The saturation field of the Hubbard model on the square tube

Spin-½ electrons move on an infinite one-dimensional lattice with sites A, B, C and D in each cell. Each cell's bonds, with the far end's cell offset in brackets, are of two types:
  α (legs): A–A(1), B–B(1), C–C(1), D–D(1)
  β (rungs): A–B, A–D, B–C, C–D
Each site has four bonds.

  H = −Σ_bonds t T_ij + Σ_sites (U/2) q_i²,

with T_ij = Σ_σ (c†_iσ c_jσ + h.c.) and q_i = n_i − 1. Here t = 1 and U = 2. There is n = 1 electron per site. A field adds −ω times the total Sᶻ. What is the least ω = ω_c at which the state with all spins up is a ground state?

Bounds are rounded outwards (lower ones down, upper ones up), and Lanczos's values of Δ up; a tiny safety margin can shift even round values. Percentages come from the printed bounds.

A lower bound on ω_c. The polarized state cannot hop, and is an eigenstate of H with energy 0 per site. If one flipped spin changes H by Δ, a dilute gas of them wins for ω < −Δ. Apply S⁻_A − S⁻_B + S⁻_C − S⁻_D, summed over the cells R with phase exp(ikR) at k = π. Lanczos's recursion from this state has the diagonal elements 0, 2, 2, 2, 2 and squared couplings 16, 22, 222/11, 5448/407. Two vectors give Δ = 1 − √(1 + 16) ≤ −3.1231, and further ones −4.6945, −5.4942 and −5.7599.
A larger basis has every configuration, up to translation, that H reaches in a few steps from a flip within one site. With 144 of them, the lowest Δ is about −2.686 at k = 0, −3.227 at π/6, −4.066 at π/3, −4.824 at π/2, −5.413 at 2π/3, −5.785 at 5π/6 and −5.913 at π. At k = π the proved bounds are:
steps | configurations | ω_c is at least
1 | 20 | 3.1231
2 | 48 | 4.7014
3 | 80 | 5.5047
4 | 112 | 5.7943
6 | 176 | 5.9689
9 | 272 | 6.0264
12 | 368 | 6.0402
The flip can also fall apart. A hole at k = π changes H by at most −3.0000, and a distant down electron at k = 0 by at most −3.0000, so ω_c ≥ 6, which is no better.

An upper bound. Spread the terms of one cell of H − ωSᶻ over equivalent places in a cluster operator h, or in several (I, II, …). The whole is then a positive sum of symmetric copies of these, so if all spins up is lowest in each, it is an exact ground state. The table has the least ω for which this was proved, with each type of term's total shared equally and with the shares optimized. In equal sharing, each of several clusters counts once for every symmetric copy that it has per cell. All sites are equivalent. Sites are named by position, so B1 is site B of cell 1.
row | sites | bonds | equal weights | optimized | excess over 6.0402 | seconds
(a) | A0 B0; A0 A1 | 1β; 1α | 7.063 | 7.063 | 17% | <0.1
(b) | A0 B0 A1 | 1α 1β | 7.315 | 6.745 | 12% | <0.1
(c) | A0 B0 A1 B1 | 2α 2β | 6.586 | 6.586 | 9.0% | <0.1
(d) | A0 B0 C0 B1 | 1α 2β | 8.621 | 6.580 | 8.9% | <0.1
(e) | A0 B0 C0 D0 A1 | 1α 4β | 9.609 | 6.487 | 7.4% | 0.2
(f) | A0 A1 B1 D1 A2 | 2α 2β | 8.695 | 6.473 | 7.2% | 0.2
(g) | A0 B0 C0 A1 B1 C1 | 3α 4β | 6.701 | 6.412 | 6.2% | 0.6
(h) | A0 A1 B1 C1 D1 A2 | 2α 4β | 8.389 | 6.405 | 6.0% | 0.7
(i) | A0 B0 C0 D0 A1 B1 C1 | 3α 6β | 6.742 | 6.362 | 5.3% | 2
(j) | A0 B0 A1 B1 C1 D1 A2 | 3α 5β | 7.470 | 6.356 | 5.2% | 3

Row (a), with sites numbered from 1 as listed, has bonds β 12 in I and α 12 in II. At ω = 7.07, take
  h on I = −4 T_12 + 2(q_1² + q_2²)/2 − 14.14(Sᶻ_1 + Sᶻ_2)/2.
  h on II = −4 T_12 + 2(q_1² + q_2²)/2 − 14.14(Sᶻ_1 + Sᶻ_2)/2.
All spins up has −7.07 and −7.07. With Sᶻ lower by ½, 1, 3/2, … the lowest levels exceed that by about 0.54, 0.008, 7.61, 14.14 on I; 0.54, 0.008, 7.61, 14.14 on II. So ω_c ≤ 7.07. The table's 7.063 has a separate certificate, not shown, with less rounded coefficients.

Row (b) has bonds α 13, β 12. At ω = 6.75, take
  h = −4 T_13 − 4 T_12 + 2.744 q_1² + 0.628 q_2² + 0.628 q_3² − 13.496 Sᶻ_1 − 6.752 Sᶻ_2 − 6.752 Sᶻ_3.
All spins up has −13.5. The levels exceed that by about 0.46, 0.007, 3.61, 6.56, 17.93, 27.00. So ω_c ≤ 6.75. The table's 6.745 has a separate certificate.

Row (e) has bonds α 15, β 12 14 23 34. At ω = 6.49, take
  h = −4 T_15 − 3.678(T_12 + T_14)/2 − 0.322(T_23 + T_34)/2 + 2.375 q_1² + 1.024(q_2² + q_4²)/2 − 0.18 q_3² + 0.781 q_5² − 12.455 Sᶻ_1 − 6.205(Sᶻ_2 + Sᶻ_4)/2 − 0.524 Sᶻ_3 − 6.776 Sᶻ_5.
All spins up has −12.98. The levels exceed that by about 0.001, 0.002, 0.18, 0.64, 2.45, 3.73, 6.15, 8.00, 18.08, 25.96. So ω_c ≤ 6.49. The table's 6.487 has a separate certificate.

Row (g) has bonds α 14 25 36, β 12 23 45 56. At ω = 6.42, take
  h = −0.983(T_14 + T_36)/2 − 3.017 T_25 − 4(T_12 + T_23 + T_45 + T_56)/4 + 1.234(q_1² + q_3² + q_4² + q_6²)/4 + 2.766(q_2² + q_5²)/2 − 9.474(Sᶻ_1 + Sᶻ_3 + Sᶻ_4 + Sᶻ_6)/4 − 16.206(Sᶻ_2 + Sᶻ_5)/2.
All spins up has −12.84. The levels exceed that by about 0.13, 0.006, 0.90, 1.60, 3.04, 4.28, 5.91, 7.33, 10.08, 12.12, 19.57, 25.68. So ω_c ≤ 6.42. The table's 6.412 has a separate certificate.

Row (j) is best, and equal weights reach only 6.586. Result: 6.0402 ≤ ω_c ≤ 6.356. So no larger complex can lie more than 0.3158 per flip below the best of the trial states. The upper bound comes from row (j), by a separate certificate that is not shown.